When does a Dirac level dive? Critical couplings of the softened Coulomb field tanh(25r)/r in two dimensions

In the continuum in two dimensions (ħ = c = 1, unit mass), the radial Dirac equations are G′ + κG/r = (1 + E − V)F and F′ − κF/r = (1 − E + V)G. Here V = −ζf, with f = tanh(25r)/r. For κ = −1/2, 1/2 and −3/2, bound the ζ at which the lowest level reaches the lower continuum, E = −1. Errors are relative to that ζ.

Bounds are rounded outwards (lower ones down, upper ones up). Errors come from the printed numbers.

At E = −1, eliminating F leaves the form ∫[(G′ + κG/r)²/(ζf) + (2 − ζf)G²] dr, which is positive until the level dives. Completing the square with any y(r) gives ζ ≥ inf L, where L = (2 + y′ − 2κy/r)/((1 + y²)f). Setting the form to zero for a trial G, with averages in G², gives ζ ≤ (1 + √(1 + PK))/P, with P = ⟨f⟩ and K = ⟨(G′/G + κ/r)²/f⟩. From a simple start, and with coefficients from convex optimization, each step adds the term that does best and can be rounded and proved in interval arithmetic, with near ties going to the shorter formula. A few of the others, picked by rank, are compared with it, using unrounded and uncertified optima. The tables give L at a few radii, the lower bound's error, and the time to round and prove it. Errors are measured from the middle of a validated node count's interval.

Take κ = −1/2.
1. With y = 0.9, L = (2 + 0.9/r)/(1.81f) ≥ 0.607, tightest at r ≈ 0.079.
2. Adding ln(1 + 20r) removes 89% of the error. That gain would be 97% as large with r/(0.2 + r) and 50% with r/(0.0004 + r²). The constant drops out. With y = 0.68 ln(1 + 20r), y′ + y/r = 0.68(ln(1 + 20r)/r + 20/(1 + 20r)) and L ≥ 0.878, tightest at r ≈ 0.051.
3. Adding r/√(0.01 + r²) removes 55% of the error. That gain would be 78% as large with r e^(−10r) and 4.9% with r/(0.000025 + r²). With y = 0.54 ln(1 + 20r) + 0.243r/√(0.01 + r²), y′ + y/r = 0.54(ln(1 + 20r)/r + 20/(1 + 20r)) + 4.86(1 + 50r²)/(1 + 100r²)^(3/2) and L ≥ 0.896, tightest at r ≈ 0.061 and 0.31.
4. Adding r e^(−50r) removes 48% of the error. That gain would be 80% as large with r/(0.1 + r) and under 1% with a constant. With y = 0.55 ln(1 + 20r) + 0.211r/√(0.01 + r²) − 2.8r e^(−50r), y′ + y/r = 0.55 ln(1 + 20r)/r + 11/(1 + 20r) + 4.22(1 + 50r²)/(1 + 100r²)^(3/2) + (140r − 5.6)e^(−50r) and L ≥ 0.903, tightest at r ≈ 0.060 and 0.31.
A node count gives 0.91065 < ζ < 0.91066.
step | L(0.01) | L(0.044) | L(0.12) | L(0.35) | L(1) | error | time
1 | 2.075 | 0.682 | 0.633 | 0.884 | 1.602 | 33% | 20 ms
2 | 1.035 | 0.881 | 0.922 | 0.903 | 0.893 | 3.6% | 40 ms
3 | 1.032 | 0.902 | 0.904 | 0.897 | 0.966 | 1.6% | 0.1 s
4 | 0.9219 | 0.9052 | 0.9084 | 0.9040 | 0.9691 | 0.84% | 0.2 s
G = √r e^(−5.2r) has P ≈ 8.00292 and K = ⟨5.2²/f⟩ ≈ 5.26796, so ζ ≤ 0.946 (3.9%).

Take κ = 1/2.
1. With y = −0.9, L = (2 + 0.9/r)/(1.81f) ≥ 0.6, tightest at r ≈ 0.079.
2. Adding 1/√r removes 85% of the error. That gain would be 93% as large with r/(0.01 + r). With y = 0.8 − 0.47/√r, y′ − y/r = −0.8/r + 0.705/r^(3/2) and L ≥ 1.072, tightest at r ≈ 0.050.
3. Adding r/(0.05 + r) removes 56% of the error. That gain would be 83% as large with e^(−10r). With y = 6 − 1.142/√r − 4.65r/(0.05 + r), y′ − y/r = −6/r + 1.713/r^(3/2) + 1860r/(1 + 20r)² and L ≥ 1.12, tightest at r ≈ 0.025 and 0.20.
A node count gives 1.1572 < ζ < 1.1573.
step | L(0.009) | L(0.037) | L(0.099) | L(0.28) | L(1) | error | time
1 | 2.29 | 0.74 | 0.62 | 0.81 | 1.60 | 48% | 20 ms
2 | 1.646 | 1.091 | 1.122 | 1.084 | 1.718 | 7.4% | 50 ms
3 | 1.183 | 1.124 | 1.133 | 1.133 | 1.630 | 3.2% | 0.1 s
G = r^(3/2) e^(−9.2r) has P ≈ 5.92942 and K = ⟨(2/r − 9.2)²/f⟩ ≈ 7.02670, so ζ ≤ 1.28 (11%). G = r^(5/2) e^(−14r^(1/3)) has P ≈ 5.12902 and K = ⟨(3/r − 14/(3r^(2/3)))²/f⟩ ≈ 4.65730, so ζ ≤ 1.168 (0.93%).

Take κ = −3/2.
1. With y = 0.9, L = (2 + 2.7/r)/(1.81f) ≥ 1.62, tightest at r ≈ 0.099.
2. Adding r/(0.1 + r) removes 91% of the error. That gain would be 95% as large with ln(1 + 50r). The constant drops out. With y = 1.59r/(0.1 + r), y′ + 3y/r = 31.8(2 + 15r)/(1 + 10r)² and L ≥ 1.847, tightest at r ≈ 0.080 and 0.28.
A node count gives 1.86944 < ζ < 1.86945.
step | L(0.03) | L(0.068) | L(0.14) | L(0.32) | L(0.9) | error | time
1 | 2.40 | 1.68 | 1.65 | 1.85 | 2.49 | 13% | 10 ms
2 | 2.002 | 1.852 | 1.857 | 1.849 | 2.046 | 1.2% | 40 ms
G = r^(3/2) e^(−12r) has P ≈ 7.54109 and K = ⟨12²/f⟩ ≈ 24.1888, so ζ ≤ 1.929 (3.2%). G = r^(5/2) e^(−15r^(1/3)) has P ≈ 6.16875 and K = ⟨(1/r − 5/r^(2/3))²/f⟩ ≈ 17.9305, so ζ ≤ 1.8747 (0.28%).

The local and trial bounds alone prove that κ = −1/2 dives before κ = 1/2, and prove that κ = 1/2 dives before κ = −3/2.